18 strictly correlated electrons in a Gaussian cloud with a dome-shaped core

In continuous three-dimensional space, 18 electrons have a density ρ that is the sum of a part ∝ (1 − r²/4) for r < 2, holding 0.5, and a part ∝ exp(−r²/4), holding 17.5. Pairs at distance d repel with w = 1/d. V is the least mean repulsion of any plan, a joint distribution of the 18 positions with density ρ.

Bounds on V and on integrals are rounded outwards (lower ones down, upper ones up), and percentages come from the printed numbers unless stated otherwise. The tangent's constant term is rounded down.

For a closed-form bound, project each position stereographically to a unit vector X in four dimensions, with r = 1.9 on the equator. Then 1/d = cc′/|X − X′| for c² = 3.8/(3.61 + r²). By its tangent in |X − X′|² near 1.45², 1/|X − X′| is at least 0.7064 + 0.328 X·X′. The pair sums are squares of Σc and ΣcX less self-terms, and a mean square is at least the squared mean. With ∫ρc ≥ 12.35, ∫ρc² ≤ 8.893 and |∫ρcX| ≥ 0.32, this gives V ≥ ½[0.7064(12.35² − 8.893) + 0.328(0.32² − 8.893)] ≥ 49.2.

Upper bounds. The mean number N(r) within r is 1, 2, … at r = 0.852, 1.10, 1.29, 1.45, 1.59, 1.73, 1.87, 2.00, 2.14, 2.28, 2.43, 2.58, 2.75, 2.94, 3.16, 3.45, 3.88. Cut ρ into 1800 thin shells of equal weight, deal them into 100 equally likely configurations, optimize each one's angles and rotate it at random. Placing electrons at N(r) = t, 1 + t, 2 + t, … for 0 < t < 1 gives V ≤ 53.368, the zigzag t, 2 − t, 2 + t, 4 − t, 4 + t, … gives 53.320, and annealing the deal gives 53.306 (10 s).

Lower bounds. Suppose w ≥ g = u(r) + u(r′) + Σ_{l≤L} K_l(r, r′) P_l(cos θ) at all radii and mutual angles θ, where each kernel K_l is positive semidefinite. Summed over all pairs and self-pairs, its term is a sum of squared multipole moments, which average at least those of ρ (zero for l > 0). So V ≥ 17∫ρu + ½∬ρρK₀ − ½Σ∫ρK_l(r, r). A semidefinite program finds g in 20 radial splines, and interval arithmetic checks it everywhere, lowering it slightly where needed. Gaps to the best plan are relative to its repulsion:
L | unknowns | V ≥ | gap | time | g at r = r′ = 2.1
0 | 210 | 37.799 | 29% | 5 s | 0.238
1 | 420 | 49.538 | 7.1% | 8 s | 0.336 + 0.147 cos θ
2 | 630 | 51.997 | 2.5% | 8 s | 0.367 + 0.197 cos θ + 0.068 P₂
3 | 840 | 53.033 | 0.51% | 10 s | 0.389 + 0.238 cos θ + 0.115 P₂ + 0.043 P₃
4 | 1050 | 53.234 | 0.14% | 12 s | 0.398 + 0.256 cos θ + 0.140 P₂ + 0.062 P₃ + 0.018 P₄
6 | 1470 | 53.249 | 0.11% | 19 s | 0.402 + 0.264 cos θ + 0.152 P₂ + 0.073 P₃ + 0.027 P₄ + 0.006 P₅
8 | 1890 | 53.250 | 0.11% | 30 s | 0.402 + 0.264 cos θ + 0.151 P₂ + 0.073 P₃ + 0.026 P₄ + 0.006 P₅
Terms of g under 0.0005 in size are left out.

So 53.250 ≤ V ≤ 53.306. What follows is uncertified. In the best plan, multipole fluctuations account for 5% of the unrounded gap (l = 1), 12% (l = 2), 10% (l = 3), 3% (l = 4) and 5% (l = 5). The rest is any other l, w − g on the plan's pairs, and discretization.

The bound's derivative approximates the Kantorovich potential v = δV/δρ; a trap −v would balance the repulsion. The last three columns are averages over the best plan, for an electron at r and for the count within r:
r | N(r) | ρ | v − v(4.7) | r² × outward force | distance to nearest neighbour | count's variance
0.49 | 0.20 | 0.41 | 5.16 | 0.18 | 1.5 | 0.2
0.71 | 0.60 | 0.38 | 4.97 | 0.51 | 1.5 | 0.2
1.2 | 2.51 | 0.30 | 4.35 | 2.11 | 1.5 | 0.6
1.5 | 4.36 | 0.24 | 3.89 | 3.60 | 1.6 | 0.5
1.8 | 6.51 | 0.18 | 3.40 | 5.30 | 1.6 | 1.0
2 | 7.98 | 0.14 | 3.07 | 6.50 | 1.8 | 0.3
2.3 | 10.13 | 0.10 | 2.59 | 8.25 | 1.8 | 1.3
2.6 | 12.11 | 0.072 | 2.14 | 9.77 | 2.0 | 0.7
2.9 | 13.80 | 0.048 | 1.73 | 11.03 | 2.1 | 0.2
3.3 | 15.52 | 0.026 | 1.24 | 12.40 | 2.3 | 0.9
4.2 | 17.44 | 0.0048 | 0.372 | 14.36 | 2.9 | 0.5
4.7 | 17.80 | 0.0016 | 0 | 14.96 | 3.1 | 0.2

How closely the rounded series for g follow w at r = r′ = 2.1:
θ | w | L = 1 | L = 2 | L = 4 | L = 8
15° | 1.824 | 0.478 | 0.618 | 0.833 | 0.873
30° | 0.920 | 0.463 | 0.580 | 0.728 | 0.748
45° | 0.622 | 0.440 | 0.523 | 0.596 | 0.601
60° | 0.476 | 0.410 | 0.457 | 0.476 | 0.476
75° | 0.391 | 0.374 | 0.391 | 0.390 | 0.391
90° | 0.337 | 0.336 | 0.333 | 0.335 | 0.336
105° | 0.300 | 0.298 | 0.289 | 0.300 | 0.300
120° | 0.275 | 0.263 | 0.260 | 0.274 | 0.275
150° | 0.246 | 0.209 | 0.239 | 0.244 | 0.246
180° | 0.238 | 0.189 | 0.238 | 0.238 | 0.236

Each program's dual is a relaxed pair distribution. In any plan 18 + 2⟨Σ_{i<j} P_l(cos θ)⟩ is a mean square, but these distributions need to keep it nonnegative only for l ≤ L:
l | L = 1 | L = 2 | L = 4 | L = 8 | plan
1 | 0.2 | 0.1 | 0.1 | 0.1 | 0.2
2 | −130 | 1.5 | 0.3 | 0.3 | 0.4
3 | 43 | −127 | 4 | 3 | 2.4
4 | 124 | 125 | 5 | 7 | 7
5 | −12 | 9 | −18 | 1.1 | 2.1
6 | −62 | 95 | 92 | 58 | 60